A wire with two sharp bends

A hard-walled strip of width 1 has mitred corners. Its centre line comes from infinity, turns 90° left at A, runs 3, turns 30° right at B, and goes on for ever. Bound the eigenvalues λₙ of −∇² below the continuum's edge π².

Bounds are rounded outwards (lower ones down, upper ones up). Gaps and binding energies come from the printed numbers.

Let the two leads start 1/4 beyond the first and last inner corners. Cut each lead off. A hard wall at the cut raises the levels. A Robin wall with the coefficient κ = √(t − ε), where t is that lead's threshold, can only lower any level that lies below the energy ε. With ε at the edge, finite elements (Lehmann–Goerisch from below, Ritz from above) bracket the count:

lead kept, in widths | Robin levels ≥ | hard levels ≤ | count | time
0 | 8.725, 10.06 | 10.07 | 0 to 1 | 0.3 s
1/2 | 8.981, 10.00 | 9.483, 10.87 | 1 | 0.3 s
3/2 | 9.128, 9.951 | 9.215, 10.36 | 1 | 0.2 s

Putting ε at the level gives the lower bound below, and trial tails that decay at the rate κ give the upper one. Binding is the edge minus the upper bound.

n | κ | lower | upper | binding/edge | gap/binding
1 | 0.837 | 9.1672 | 9.1686 | 7.10% | 0.20%

So exactly one level lies below the edge. By the same method, a lone bend has its lowest level in [9.8597, 9.8599] at 30° and [9.1690, 9.1702] at 90°. So by the upper bounds λ₁ binds 1.00 times as strongly as the sharpest bend alone. The table gives the trial probabilities (uncertified).

n | AB | both ends
1 | 49.7% | 50.3%